Ising chain, with J₁, J₃, J₄, K and h

An infinite chain has spins σ = ±1. The energy is the sum over i of w = J₁σᵢ₋₁σᵢ + J₃σᵢ₋₃σᵢ + J₄σᵢ₋₄σᵢ + Kσᵢ₋₃σᵢ₋₁σᵢ − hσᵢ. Bound the least energy per site, E₀, over all sequences, for (J₁, J₃, J₄, K, h) = (−2, 2, 1, 2, 4), (−5, 5, −1, 1, 3) and (4, 2, 3, −2, 2).

A sequence is a walk v → v′ on 16 states, the last four symbols, and w(x) is the cost of appending x. For any function u, u(v′) − u(v) telescopes, so E₀ ≥ min [w + u(v′) − u(v)] over all steps. Any cycle's mean cost is an upper bound, and the best u reaches the minimum mean cycle.

For (−2, 2, 1, 2, 4), no step is cheaper than appending + to −−++, so E₀ ≥ −2 − 2 − 1 − 2 − 4 = −11. Howard's policy iteration chooses one step p from each state, at first the cheapest. It keeps the best cycle, reroutes the states that miss it, and solves u(v) = w − (cycle mean) + u(v′) along p. The next round takes the steps of least w + u(v′). The table gives each round's p, after rerouting, and its u.

v | w(+) | w(−) | p₁ | u₁ | p₂ | u₂ | p₃ | u₃
++++ | −1 | 1 | + | 0 | − | 22/5 | − | 0
+++− | −1 | 1 | + | −10 | − | 0 | − | −14/3
++−+ | −1 | 1 | + | −10 | + | 16/5 | − | −2
++−− | −1 | 1 | + | −20 | + | −22/5 | + | −28/3
+−++ | −9 | 9 | + | −10 | + | 4/5 | + | −14/3
+−+− | −1 | 1 | + | −12 | − | −2 | − | −20/3
+−−+ | −9 | 9 | + | −20 | + | −34/5 | + | −12
+−−− | −1 | 1 | + | −22 | + | −32/5 | + | −34/3
−+++ | −3 | 3 | + | −2 | − | 32/5 | + | 2/3
−++− | −3 | 3 | + | −12 | − | 2 | − | −8/3
−+−+ | −3 | 3 | + | −12 | + | 6/5 | + | −4
−+−− | −3 | 3 | + | −22 | + | −32/5 | + | −34/3
−−++ | −11 | 11 | + | −12 | + | −6/5 | + | −20/3
−−+− | −3 | 3 | + | −14 | − | 0 | − | −14/3
−−−+ | −11 | 11 | + | −22 | + | −44/5 | + | −14
−−−− | −3 | 3 | + | −24 | + | −42/5 | + | −40/3

Gaps are relative to the full range of the energy per site, from the minimum to the maximum mean cycle, 23/3.
Round 1: repeating (+) gives E₀ ≤ −1. A worst step, ++++ → +++−, gives E₀ ≥ 1 − 10 = −9, a gap of 104%.
Round 2: repeating (−+++−) gives E₀ ≤ −17/5. The worst step, −+++ → ++++, gives E₀ ≥ −3 + 22/5 − 32/5 = −5, a gap of 21%.
Round 3: repeating (−−++++) gives E₀ ≤ −11/3. Take u = u₃. Then no excess Δ = w + u(v′) − u(v) + 11/3 is negative:

v | u | Δ(+) | Δ(−)
++++ | 0 | 8/3 | 0
+++− | −14/3 | 16/3 | 0
++−+ | −2 | 0 | 0
++−− | −28/3 | 0 | 8/3
+−++ | −14/3 | 0 | 44/3
+−+− | −20/3 | 16/3 | 0
+−−+ | −12 | 0 | 20
+−−− | −34/3 | 0 | 8/3
−+++ | 2/3 | 0 | 4/3
−++− | −8/3 | 4/3 | 0
−+−+ | −4 | 0 | 4
−+−− | −34/3 | 0 | 20/3
−−++ | −20/3 | 0 | 56/3
−−+− | −14/3 | 4/3 | 0
−−−+ | −14 | 0 | 24
−−−− | −40/3 | 0 | 20/3

Δ vanishes along ++−− → +−−+ → −−++ → −+++ → ++++ → +++− → ++−−, which repeats (++++−−), so E₀ = (J₁ − J₃ − J₄ − K − h)/3 = −11/3. No other cycle ties. A cheapest fault, …(++++−−) +++−− (++++−−)…, pays 4/3 on −+++ → +++−. Now vary K alone. As E₀ is concave, certificates at the crossings and limits (not shown) prove the whole table.

a ground state | E₀ | range
(+) | K − 3 | K ≤ −2/3
(++++−−−) | (K − 25)/7 | −2/3 ≤ K ≤ 6/5
(++++−−) | (−9 − K)/3 | 6/5 ≤ K ≤ 3
(+++−−) | (−11 − 3K)/5 | 3 ≤ K ≤ 26/7
(+++−+−−) | (−5 − 7K)/7 | K ≥ 26/7

For (−5, 5, −1, 1, 3), no step is cheaper than appending + to +−++, so E₀ ≥ −5 − 5 − 1 − 1 − 3 = −15.

v | w(+) | w(−) | p₁ | u₁ | p₂ | u₂
++++ | −3 | 3 | + | 0 | − | 28/3
+++− | 5 | −5 | − | −22 | − | 0
++−+ | −3 | 3 | + | −10 | + | 2
++−− | 5 | −5 | − | −20 | − | −4/3
+−++ | −15 | 15 | + | −10 | + | −4/3
+−+− | −3 | 3 | + | −8 | − | 6
+−−+ | −15 | 15 | + | −20 | + | −8
+−−− | −3 | 3 | + | −18 | + | −8/3
−+++ | −1 | 1 | + | 2 | − | 22/3
−++− | 7 | −7 | − | −24 | − | −2
−+−+ | −1 | 1 | + | −8 | + | 4
−+−− | 7 | −7 | − | −22 | − | −10/3
−−++ | −13 | 13 | + | −8 | + | 2/3
−−+− | −1 | 1 | + | −6 | − | 4
−−−+ | −13 | 13 | + | −18 | + | −6
−−−− | −1 | 1 | + | −16 | + | −2/3

Gaps are relative to the full range, 14.
Round 1: repeating (+) gives E₀ ≤ −3. The worst step, −+++ → +++−, gives E₀ ≥ 1 − 22 − 2 = −23, a gap of 143%.
Round 2: repeating (−−+++−) gives E₀ ≤ −19/3. Take u = u₂. Then no excess Δ = w + u(v′) − u(v) + 19/3 is negative:

v | u | Δ(+) | Δ(−)
++++ | 28/3 | 10/3 | 0
+++− | 0 | 40/3 | 0
++−+ | 2 | 0 | 40/3
++−− | −4/3 | 14/3 | 0
+−++ | −4/3 | 0 | 62/3
+−+− | 6 | 4/3 | 0
+−−+ | −8 | 0 | 100/3
+−−− | −8/3 | 0 | 34/3
−+++ | 22/3 | 22/3 | 0
−++− | −2 | 52/3 | 0
−+−+ | 4 | 0 | 28/3
−+−− | −10/3 | 26/3 | 0
−−++ | 2/3 | 0 | 50/3
−−+− | 4 | 16/3 | 0
−−−+ | −6 | 0 | 88/3
−−−− | −2/3 | 0 | 22/3

Δ vanishes along +−−− → −−−+ → −−++ → −+++ → +++− → ++−− → +−−−, which repeats (+++−−−), so E₀ = (J₁ − 3J₃ − J₄)/3 = −19/3. No other cycle ties. A cheapest fault, …(+++−−−) +++−−+++−−− (+++−−−)…, pays 14/3 on ++−− → +−−+. Now vary J₄ alone.

a ground state | E₀ | range
(+) | J₄ − 2 | J₄ ≤ −4
(+++−−) | (J₄ − 26)/5 | −4 ≤ J₄ ≤ −11/4
(+++−−−) | (−20 − J₄)/3 | −11/4 ≤ J₄ ≤ 7/4
(++++−−−) | (−42 − 5J₄)/7 | 7/4 ≤ J₄ ≤ 7/2
(++++−−−−) | −5 − J₄ | J₄ ≥ 7/2

For (4, 2, 3, −2, 2), no step is cheaper than appending + to −−+−, so E₀ ≥ −4 − 2 − 3 − 2 − 2 = −13.

v | w(+) | w(−) | p₁ | u₁ | p₂ | u₂
++++ | 5 | −5 | − | 14/5 | − | 14/5
+++− | 1 | −1 | − | 16/5 | − | 16/5
++−+ | 5 | −5 | − | 0 | − | 0
++−− | 1 | −1 | + | −2/5 | + | −2/5
+−++ | 5 | −5 | − | −4/5 | − | −4/5
+−+− | −7 | 7 | + | 2/5 | + | 2/5
+−−+ | 5 | −5 | − | −6 | − | −6
+−−− | −7 | 7 | + | 56/5 | + | −12/5
−+++ | −1 | 1 | + | 32/5 | + | 32/5
−++− | −5 | 5 | + | −2/5 | + | −2/5
−+−+ | −1 | 1 | + | 14/5 | + | 14/5
−+−− | −5 | 5 | + | −32/5 | + | −32/5
−−++ | −1 | 1 | + | 10 | − | 26/5
−−+− | −13 | 13 | + | −28/5 | + | −28/5
−−−+ | −1 | 1 | + | 68/5 | − | 0
−−−− | −13 | 13 | + | 26/5 | + | −42/5

Gaps are relative to the full range, 88/5.
Round 1: repeating (−++−+) gives E₀ ≤ −23/5. The worst step, −−−+ → −−+−, gives E₀ ≥ 1 − 28/5 − 68/5 = −91/5, a gap of 77%.
Round 2: repeating (−++−+) gives E₀ ≤ −23/5. Take u = u₂. Then no excess Δ = w + u(v′) − u(v) + 23/5 is negative:

v | u | Δ(+) | Δ(−)
++++ | 14/5 | 48/5 | 0
+++− | 16/5 | 12/5 | 0
++−+ | 0 | 44/5 | 0
++−− | −2/5 | 0 | 8/5
+−++ | −4/5 | 84/5 | 0
+−+− | 2/5 | 0 | 24/5
+−−+ | −6 | 104/5 | 0
+−−− | −12/5 | 0 | 28/5
−+++ | 32/5 | 0 | 12/5
−++− | −2/5 | 0 | 48/5
−+−+ | 14/5 | 0 | 16/5
−+−− | −32/5 | 0 | 68/5
−−++ | 26/5 | 24/5 | 0
−−+− | −28/5 | 0 | 84/5
−−−+ | 0 | 44/5 | 0
−−−− | −42/5 | 0 | 88/5

Δ vanishes along +−+− → −+−+ → +−++ → −++− → ++−+ → +−+−, which repeats (++−+−), so E₀ = (J₃ + K − 3J₁ − 3J₄ − h)/5 = −23/5. No other cycle ties. A cheapest fault, …(++−+−) +− (++−+−)…, pays 16/5 on −+−+ → +−+−. Now vary J₃ alone.

a ground state | E₀ | range
(++−) | (3J₃ − 11)/3 | J₃ ≤ −8/3
(++−+−−+−) | (J₃ − 10)/2 | −8/3 ≤ J₃ ≤ 0
(++−+−) | (J₃ − 25)/5 | 0 ≤ J₃ ≤ 10/3
(+−) | −1 − J₃ | J₃ ≥ 10/3